Casimir bounds for Ni₅Mn₃ as an 8-site fragment of the triangular lattice

Sites 1, 4, 6 are Mn²⁺ (s = 5/2); sites 2, 3, 5, 7, 8 are Ni²⁺ (s = 1). H = Σ J Sᵢ·Sⱼ over 11 bonds (model values, cm⁻¹):
J = 10 on 2–3, 3–7, 7–8
J = 4 on 1–2, 1–5, 1–6, 2–6, 3–4, 4–7, 4–8, 5–6
Bound E₀, the lowest of its 52,488 energies, by splitting H into solvable pieces.

Bounds are rounded outwards (lower ones down, upper ones up). Gaps, the slack and its shares come from the printed numbers.

If H is a sum of pieces, E₀ is at least the sum of their lowest eigenvalues. S(A) sums the spins on the sites A, so S(A)² = Σ s(s+1) + 2Σ Sᵢ·Sⱼ. Two such spins of sizes a and b, coupled to c (written a ⊗ b → c), have S(A)·S(B) = [c(c+1) − a(a+1) − b(b+1)]/2. Images are under (1 6).

Minimizing each bond, E₀ ≥ −7×4×1×(5/2 + 1) − 4×(5/2)×(5/2 + 1) − 3×10×1×(1 + 1) = −193. That would need S₁·S(2,5,6) = −2×3.5 − 8.75 = −15.75, below its minimum −13.75.

A star is a site with some of its neighbours. A linear program shares the couplings among stars:
  4 S₂·S(1,3,6) ≥ −4×1×(6 + 1) = −28
  4 S₃·S(2,4,7) ≥ −4×1×(9/2 + 1) = −22
  4 S₇·S(3,4,8) ≥ −4×1×(9/2 + 1) = −22
  2 S₁·S(5,6) ≥ −2×(5/2)×(7/2 + 1) = −22.5; likewise S₆·S(1,5)
  2 S₅·S(1,6) ≥ −2×1×(5 + 1) = −12
  2 S₇·S(3,8) ≥ −2×1×(2 + 1) = −6
  4 S₈·S(4,7) ≥ −4×1×(7/2 + 1) = −18
  2 S₂·S₃ ≥ −2×1×(1 + 1) = −4
Pairs in several pieces get their full J: 2×2 = 4 on 1–5, 1–6; 2×4 + 2 = 10 on 2–3, 3–7, 7–8 (and pairs equivalent by symmetry). So E₀ ≥ −28 − 22 − 22 − 2×22.5 − 12 − 6 − 18 − 4 = −157. No weights do better: ⟨Sᵢ·Sⱼ⟩ = −2.5 on 1–2, 2–6, 3–4, 4–7, 4–8; −3 on 1–5, 5–6; −8.25 on 1–6; −2 on 2–3, 7–8; −1 on 3–7 obeys all such inequalities at this energy. But it makes S(1,5,6)² = 19.5 + 2×(−2×3 − 8.25) = −9, below its minimum 0.

Adding triangles:
  2 S₂·S(1,3,6) ≥ −2×1×(6 + 1) = −14
  4 S₃·S(2,4,7) ≥ −4×1×(9/2 + 1) = −22
  2 S(1,5,6)² ≥ 0
  2 S₂·S(1,3) ≥ −2×1×(7/2 + 1) = −9; likewise S₂·S(3,6)
  2 S(4,7,8)² ≥ 2×(1/2)×(3/2) = 1.5
  6 S₇·S(3,8) ≥ −6×1×(2 + 1) = −18
Pairs in several pieces get their full J: 2×2 = 4 on 1–2; 4 + 3×2 = 10 on 2–3; 6 + 4 = 10 on 3–7, 7–8 (and pairs equivalent by symmetry). Subtract the squares' s(s+1) terms, 6×2 + 6×8.75 = 64.5. So E₀ ≥ −14 − 22 − 2×9 + 1.5 − 18 − 64.5 = −135. Bicliques such as S(1,6)·S(2,5) gain nothing.

S(A)², S(B)² and S(A)·S(B) commute, so mixed pieces are solvable too, bonded or not:
  4 S₂·S(1,3,6) + (2/3) S(1,3,6)² is least at 1 ⊗ 3 → 2: 4×(−4) + (2/3)×12 = −8
  (12/5) S₃·S(2,4,7) ≥ −(12/5)×1×(9/2 + 1) = −66/5
  4 S(3,4)·S(7,8) + (4/5) S(3,4)² + 5 S(7,8)² is least at 5/2 ⊗ 1 → 3/2: 4×(−7/2) + (4/5)×(35/4) + 5×2 = 3
  −(4/3) S₃·S(1,6) + (1/3) S(1,6)² is least at 1 ⊗ 2 → 3: −(4/3)×2 + (1/3)×6 = −2/3
  (18/5) S₃·S(2,7) ≥ −(18/5)×1×(2 + 1) = −54/5
  4 S₅·S(1,6) + S(1,6)² is least at 1 ⊗ 2 → 1: 4×(−3) + 6 = −6
  −4 S₃·S₈ ≥ −4×1×1 = −4
Pairs in several pieces get their full J: 4/3 − 4/3 = 0 on 1–3; 2 + 4/3 + 2/3 = 4 on 1–6; 4 + 18/5 + 12/5 = 10 on 2–3, 3–7; 12/5 + 8/5 = 4 on 3–4; 4 − 4 = 0 on 3–8. Subtract the squares' s(s+1) terms, (172/15)×2 + (24/5)×(35/4) = 974/15. So E₀ ≥ −8 − 66/5 + 3 − 2/3 − 54/5 − 6 − 4 − 974/15 = −523/5.

Any state's mean energy bounds E₀ from above. A collinear state with 2, 4, 6, 7 down frustrates 1–5, 2–6, 4–7 and gives −25 − 7×10 + 3×10 = −65. In a coupled state Sᵢ acts as gᵢS(A) (projection theorem), with g = 1 at first. Joining A to B adds the energy K times the product S(A)·S(B), where K = Σ J gᵢgⱼ over the bonds between them:
  S₁ with S₆, 5/2 ⊗ 5/2 → 2: product (6 − 8.75 − 8.75)/2 = −5.75, K = 4, energy −23; g scales by 1/2 and 1/2.
  S(1,6) with S₅, 2 ⊗ 1 → 1: product (2 − 6 − 2)/2 = −3, K = 2×4×(1/2) = 4, energy −12; g scales by (6 − 3)/2 = 3/2 and −1/2.
  S(1,5,6) with S₃, 1 ⊗ 1 → 2: product (6 − 2 − 2)/2 = 1, K = 0, energy 0; g scales by 1/2 and 1/2.
  S(1,3,5,6) with S₂, 2 ⊗ 1 → 1: product (2 − 6 − 2)/2 = −3, K = 2×4×(3/8) + 10×(1/2) = 8, energy −24; g scales by (6 − 3)/2 = 3/2 and −1/2.
  S(1,2,3,5,6) with S₈, 1 ⊗ 1 → 2: product (6 − 2 − 2)/2 = 1, K = 0, energy 0; g scales by 1/2 and 1/2.
  S(1,2,3,5,6,8) with S₇, 2 ⊗ 1 → 1: product (2 − 6 − 2)/2 = −3, K = 10×(3/8) + 10×(1/2) = 8.75, energy −26.25; g scales by (6 − 3)/2 = 3/2 and −1/2.
  S(1,2,3,5,6,7,8) with S₄, 1 ⊗ 5/2 → 3/2: product (3.75 − 2 − 8.75)/2 = −3.5, K = 4×(9/16) + 4×(−1/2) + 4×(3/4) = 3.25, energy −11.375.
So E₀ ≤ −23 − 12 − 24 − 26.25 − 11.375 = −96.625, with S = 3/2.

method | certified E₀ | relative gap to −98.918
11 bonds | ≥ −193.000 | 95.1%
+ 26 stars | ≥ −157.000 | 59%
+ 4 triangles | ≥ −135.000 | 36%
+ 2 bicliques | ≥ −135.000 | 36%
7 pieces as above | ≥ −104.600 | 5.7%
best mixed pieces found (0.1 s) | ≥ −103.001 | 4.1%
SDP, ⟨O†O⟩ ≥ 0 for O linear in the spins (22 moments, <0.1 s) | ≥ −127.734 | 29%
SDP, O quadratic (296 moments, <0.1 s) | ≥ −99.552 | 0.64%
collinear | ≤ −65.000 | 34%
coupled | ≤ −96.625 | 2.3%
diagonalization (blocks ≤ 978, 0.9 s) | −98.919 to −98.918 | 0

Uncertified ⟨Sᵢ·Sⱼ⟩, averaged over images, in the ground state (coupled state in brackets): −1.26 (−1.13) on 1–2, −1.48 (−1.50) on 1–5, −5.75 (−5.75) on 1–6, −1.25 (−1.50) on 2–3, −2.44 (−1.97) on 3–4, −1.32 (−1.13) on 3–7, 1.81 (1.75) on 4–7, −2.52 (−2.63) on 4–8, −1.56 (−1.50) on 7–8. The last split's slack, −98.918 + 104.6 = 5.682, divides among its pieces by how far their means in that state (from unrounded correlations) exceed their minima:
piece | mean | minimum | share with images
4 S(3,4)·S(7,8) + 0.8 S(3,4)² + 5 S(7,8)² | 4.7 | 3 | 30%
3.6 S₃·S(2,7) | −9.27 | −10.8 | 27%
2.4 S₃·S(2,4,7) | −12.04 | −13.2 | 20%
−(4/3) S₃·S(1,6) + (1/3) S(1,6)² | −0.12 | −2/3 | 10%
4 S₂·S(1,3,6) + (2/3) S(1,3,6)² | −7.66 | −8 | 6%
−4 S₃·S₈ | −3.75 | −4 | 4%
4 S₅·S(1,6) + S(1,6)² | −5.85 | −6 | 3%

Diagonalization finds S = 3/2 for the ground state. It puts other total spins, led by 5/2, above −96.765, so at least 2.153 cm⁻¹ higher.